A particle in a convex quadrilateral

The vertices are A(2, 0), B(6, 2), C(4, 5) and D(0, 2). Bound the lowest eigenvalue λ of the continuum −∇² with hard walls.

Bounds are rounded outwards (lower ones down, upper ones up), and mean energies are rounded up. Gaps come from the printed bounds.

Each side has a linear function d that vanishes on it, and a point's distance from it is d/|∇d|.

side | function | length | value at (3, 2) | length/distance
AB | d₁ = 2y + 2 − x | 2√5 | 3 | 10/3
BC | d₂ = 22 − 3x − 2y | √13 | 9 | 13/9
CD | d₃ = 3x + 8 − 4y | 5 | 9 | 25/9
DA | d₄ = x + y − 2 | 2√2 | 3 | 4/3

The area is S = 15, the perimeter P = 15.906, and the last column adds up to Q = 8.8889. As 9d₁ + d₂ + 4d₃ = 72, the inradius is R ≤ 72/(9√5 + √13 + 20) ≤ 1.647. With j = 2.4048255… the first zero of J₀, the classical inequalities for convex regions give:

name | inequality | bound
Hersch | λ ≥ (π/2R)² | 0.9096
Makai | λ ≥ (πP/4S)² | 0.6936
Faber–Krahn | λ ≥ πj²/S | 1.211
Pólya–Szegő | λ ≤ j²Q/2S | 1.714
Pólya | λ ≤ (πP/2S)² | 2.775

Next, |∇ψ|² = (1/8)(∂xψ − 2∂yψ)² + (1/5)(∂xψ − ∂yψ)² + (3/40)(3∂xψ + 2∂yψ)². The longest chords in these directions are (8/5)×(1, −2) (between C and (28/5, 9/5)), (18/7)×(1, −1) (between B and (24/7, 32/7)) and (18/13)×(3, 2) (between D and (54/13, 62/13)). On a chord t×v, the squared derivative along v costs at least π²/t², so λ ≥ π²(25/512 + 49/1620 + 169/4320) ≥ 1.166.

Barta's bound is the infimum of −∇²φ/φ for a positive φ. With φ = d₁^0.8 d₂ d₃ d₄^0.7 that ratio is

0.8/d₁² + 0.42/d₄² + 1.6/(d₁d₂) + 17.6/(d₁d₃) − 1.12/(d₁d₄) + 2/(d₂d₃) + 7/(d₂d₄) + 1.4/(d₃d₄).

Exact Bernstein coefficients on 15 triangles show it to be at least 1.01. At (3.3, 2.5), where d = (3.7, 7.1, 7.9, 3.8), it is 1.013. This bound is below Faber–Krahn's.

Crouzeix–Raviart elements prove λ₂ ≥ 2.76, so Temple's bound is mean − variance/(2.76 − mean). The trial states are d₁d₂d₃d₄ times a polynomial. The mean energy and variance below belong to the polynomial that is best for Temple, and Rayleigh's upper bound has its own.

degree | terms | mean | variance | Temple | Rayleigh | gap/Rayleigh | time
0 | 1 | 1.466 | 0.374 | 1.176 | 1.466 | 20% | 7 ms
1 | 3 | 1.453 | 0.264 | 1.251 | 1.451 | 14% | 8 ms
2 | 6 | 1.42831 | 0.0164 | 1.415 | 1.428 | 0.91% | 10 ms
4 | 15 | 1.4609 | 0.04835 | 1.4236 | 1.4273 | 0.26% | 20 ms
6 | 28 | 1.4623 | 0.0481 | 1.4252 | 1.4272 | 0.14% | 30 ms
8 | 45 | 1.4461 | 0.0266 | 1.4258 | 1.4272 | 0.098% | 40 ms

Lehmann–Goerisch with 476 quintic finite-element functions gives 1.427168 ≤ λ ≤ 1.427169. At A, with 108.4°, ψ grows as r^1.66, but these polynomials as r².